Four spin-½ fermions on a ring with a lattice of four wells

Four spin-½ fermions (ħ = m = 1) move in the continuum on a ring of circumference 16, with −8 ≤ x ≤ 8, in the potential v(x) = −0.2 cos(πx/2). They have the Gaussian repulsion w(r) = exp(−4r²) along the chord r = (16/π)|sin(πΔx/16)|. E is the lowest singlet without flux. What does a flux Φ of half a quantum do?

Bounds, including those on one-particle levels, are rounded outwards (lower ones down, upper ones up). Gaps come from the printed numbers.

The lowest one-particle levels are:
Φ | orbital | free wavenumber | energy to first order in v | certified at least
0 | 1 | 0 | 0 + 0 | −0.0161
0 | 2, 3 | ±(1/8)π | 0.0771 + 0 ± 0 | 0.0560, 0.0560
0 | 4, 5 | ±(1/4)π | 0.3084 + 0 ± 0.1000 | 0.2045, 0.4042
½ | 1, 2 | ±(1/16)π | 0.0193 + 0 ± 0 | 0.0022, 0.0022
½ | 3, 4 | ±(3/16)π | 0.1735 + 0 ± 0 | 0.1394, 0.1394
Dropping w gives E ≥ −2 × 0.0161 + 2 × 0.0560 = 0.0798.

A preliminary trial state gives E ≤ 0.22. Bazley's inequality w ≥ P[P(w + c)⁻¹P]⁻¹P − c holds for any projection P and shift c > 0. If P keeps the orbital products with energy under the cutoff 0.22 + 6c, all others stay at or above 0.22, and a finite matrix gives the bound. Projected singly, the pairs in the orbitals (1,1,2,2), even or odd under exchange, would trade means for harmonic means:
pair | number | ⟨w⟩ | 1/⟨1/(w + 0.05)⟩ − 0.05
(1,1) even | 1 | 0.058 | 0.006
(1,2) odd | 3 | 0.05863 − 0.05816 ≈ 0.00047 | 0.00011
(1,2) even | 1 | 0.05863 + 0.05816 ≈ 0.11679 | 0.01355
(2,2) even | 1 | 0.096 | 0.010
That configuration's mean energy is about 0.0798 + 0.058 + 3 × 0.00047 + 0.11679 + 0.096 ≈ 0.352. The cutoff 0.52 keeps 23 singlets and gives 0.108.

Rayleigh–Ritz gives upper bounds, and gaps are relative to w's effect, 0.124.
c | cutoff | states | lower | upper | gap | time
0.05 | 0.52 | 23 | 0.10 | 0.25 | 121% | 40 ms
0.15 | 1.12 | 87 | 0.139 | 0.214 | 60% | 60 ms
0.3 | 2.02 | 272 | 0.166 | 0.207 | 33% | 0.13 s
0.7 | 4.42 | 1341 | 0.188 | 0.204 | 13% | 1.3 s
At the fixed cutoff 2.02, c = 0.015 gives 0.104, c = 0.15 gives 0.150, c = 0.3 gives 0.166 and c = 0.33 gives only the omitted states' 2.02 − 6 × 0.33 = 0.04. Altogether 0.188 ≤ E ≤ 0.204.

The same method encloses the other states.
state | bound without w | main orbitals and weight | lower | upper | minus E
lowest triplet at Φ = 0 | 0.0798 | degenerate | 0.177 | 0.201 | [−0.027, 0.013]
lowest quintet at Φ = 0 | 0.3004 | degenerate | 0.3060 | 0.3072 | [0.1020, 0.1192]
lowest singlet at Φ = ½ | 0.0088 | degenerate | 0.143 | 0.162 | [−0.061, −0.026]
lowest triplet at Φ = ½ | 0.1460 | degenerate | 0.217 | 0.237 | [0.013, 0.049]
lowest quintet at Φ = ½ | 0.2832 | degenerate | 0.2895 | 0.2907 | [0.0855, 0.1027]
The flux lowers the ground state by between 0.015 and 0.058. The ground state is a triplet or singlet at Φ = 0 and a singlet at Φ = ½.

Other repulsions give:
w | ground state at Φ = 0 | at Φ = ½ | shift
0.1 exp(−4r²) | triplet [0.0954, 0.0973] | singlet [0.0301, 0.0313] | [−0.0672, −0.0641]
0.25 exp(−4r²) | triplet or singlet [0.1128, 0.1210] | singlet [0.0560, 0.0614] | [−0.0650, −0.0514]
0.5 exp(−4r²) | triplet or singlet [0.133, 0.155] | singlet [0.088, 0.104] | [−0.067, −0.029]
1.5 exp(−4r²) | triplet or singlet [0.181, 0.233] | singlet [0.137, 0.207] | [−0.096, 0.026]